Building the Kantorovich potential of three electrons on 9 sites of a square lattice

A finite lattice model has three electrons, at most one per site. The sites are A (0,0), B (1,0), C (2,0), D (0,1), E (1,1), F (0,2), G (1,2), H (0,3), J (1,3):

  A B C
  D E
  F G
  H J

The Coulomb pair energy 36/r is rounded to w = 36, 25, 18, 16, 13, 12, 11, 10 at squared distances r² = 1, 2, 4, 5, 8, 9, 10, 13. The mean occupations are ρ = A 0.25, B 0.3, C 0.2, D 0.45, E 0.5, F 0.4, G 0.45, H 0.2, J 0.25. A plan is a mixture of configurations (lists of occupied sites) with these means, and V is the least mean repulsion of any plan. No quantum state with these occupations has less.

The pair energies are
   B  C  D  E  F  G  H  J
A 36 18 36 25 18 16 12 11
B    36 25 36 16 18 11 12
C       16 25 13 16 10 11
D          36 36 25 18 16
E             25 36 16 18
F                36 36 25
G                   25 36
H                      36

Given any potential u on the sites, call a configuration's repulsion minus its sum of u its net energy. If c is the lowest of the 84 net energies, averaging gives V ≥ c + Σ u_i ρ_i. Start from u = 0. The lowest configurations are ACH, ACJ, so V ≥ c = 18 + 12 + 10 = 40.

If every lowest configuration has at most k electrons in a set S, but ρ(S) > k, raising u on S by δ gains δ(ρ(S) − k), until a fuller configuration ties. Each step scans many sets for an S with a large gain. It lists the configurations that are lowest, then one that ties with them soonest and its present net energy.
1. S = EFG has ρ = 1.35 but gets none from ACH, ACJ. ACF has 1 there, at 49, so δ = 9. Now u = (0, 0, 0, 0, 9, 9, 9, 0, 0), c = 40, V ≥ 52.15.
2. S = BDEFG has ρ = 2.1 but gets at most 1 from ACF, ACH, ACJ, CFJ. BFJ has 2 there, at 53 − 9 = 44, so δ = 4. Now u = (0, 4, 0, 4, 13, 13, 13, 0, 0), c = 36, V ≥ 56.55.
3. S = BDE has ρ = 1.25 but gets at most 1 from ACF, BFJ, CFJ. BDJ has 2 there, at 53 − 4 − 4 = 45, so δ = 9. Now u = (0, 13, 0, 13, 22, 13, 13, 0, 0), c = 27, V ≥ 58.8.
4. S = ADEFGHJ has ρ = 2.5 but gets 2 from BDJ, BFJ. AEH has 3 there, at 53 − 22 = 31, so δ = 4. Now u = (4, 13, 0, 17, 26, 17, 17, 4, 4), c = 19, V ≥ 60.8.
5. S = ADFG has ρ = 1.55 but gets 1 from AEH, BDJ, BFJ. AEF has 2 there, at 68 − 4 − 26 − 17 = 21, so δ = 2. Now u = (6, 13, 0, 19, 26, 19, 19, 4, 4), c = 17, V ≥ 61.9.
6. S = DEFGHJ has ρ = 2.25 but gets 2 from AEF, AEH, BDG, BDJ, BFJ. EFJ has 3 there, at 68 − 26 − 19 − 4 = 19, so δ = 2. Now u = (6, 13, 0, 21, 28, 21, 21, 6, 6), c = 13, V ≥ 62.4.
7. S = ACDFGHJ has ρ = 2.2 but gets 2 from AEF, AEH, BDG, BDJ, BFJ, EFJ. CDG has 3 there, at 57 − 21 − 21 = 15, so δ = 2. Now u = (8, 13, 2, 23, 28, 23, 23, 8, 8), c = 9, V ≥ 62.8.
8. S = DFH has ρ = 1.05 but gets 1 from AEF, AEH, BDG, BDJ, BFJ, CDG, EFJ. BDH has 2 there, at 54 − 13 − 23 − 8 = 10, so δ = 1. Now u = (8, 13, 2, 24, 28, 24, 23, 9, 8), c = 8, V ≥ 62.85.
9. S = FGH has ρ = 1.05 but gets at most 1 from AEF, AEH, BDG, BDH, BDJ, BFJ, CDG, EFJ. BGH has 2 there, at 54 − 13 − 23 − 9 = 9, so δ = 1. Now u = (8, 13, 2, 24, 28, 25, 24, 10, 8), c = 7, V ≥ 62.9.

The lowest configurations can now be mixed into ρ, and such a plan attains the bound:
probability | configuration | repulsion | sum of u
0.25 | EFJ | 25 + 18 + 25 = 68 | 61
0.2 | BDG | 25 + 18 + 25 = 68 | 61
0.2 | CDG | 16 + 16 + 25 = 57 | 50
0.15 | AEF | 25 + 18 + 25 = 68 | 61
0.1 | AEH | 25 + 12 + 16 = 53 | 46
0.05 | BDH | 25 + 11 + 18 = 54 | 47
0.05 | BGH | 18 + 11 + 25 = 54 | 47
Hence V = 0.25·68 + 0.2·68 + 0.2·57 + 0.15·68 + 0.1·53 + 0.05·54 + 0.05·54 = 62.9, which is 36.95 below the mean field, Σ_{i<j} w_ij ρ_i ρ_j = 99.85. Relative to that 36.95, the gap was 62% initially, 17% after step 2, 2.7% after step 5, 0.27% after step 7 and 0.14% after step 8.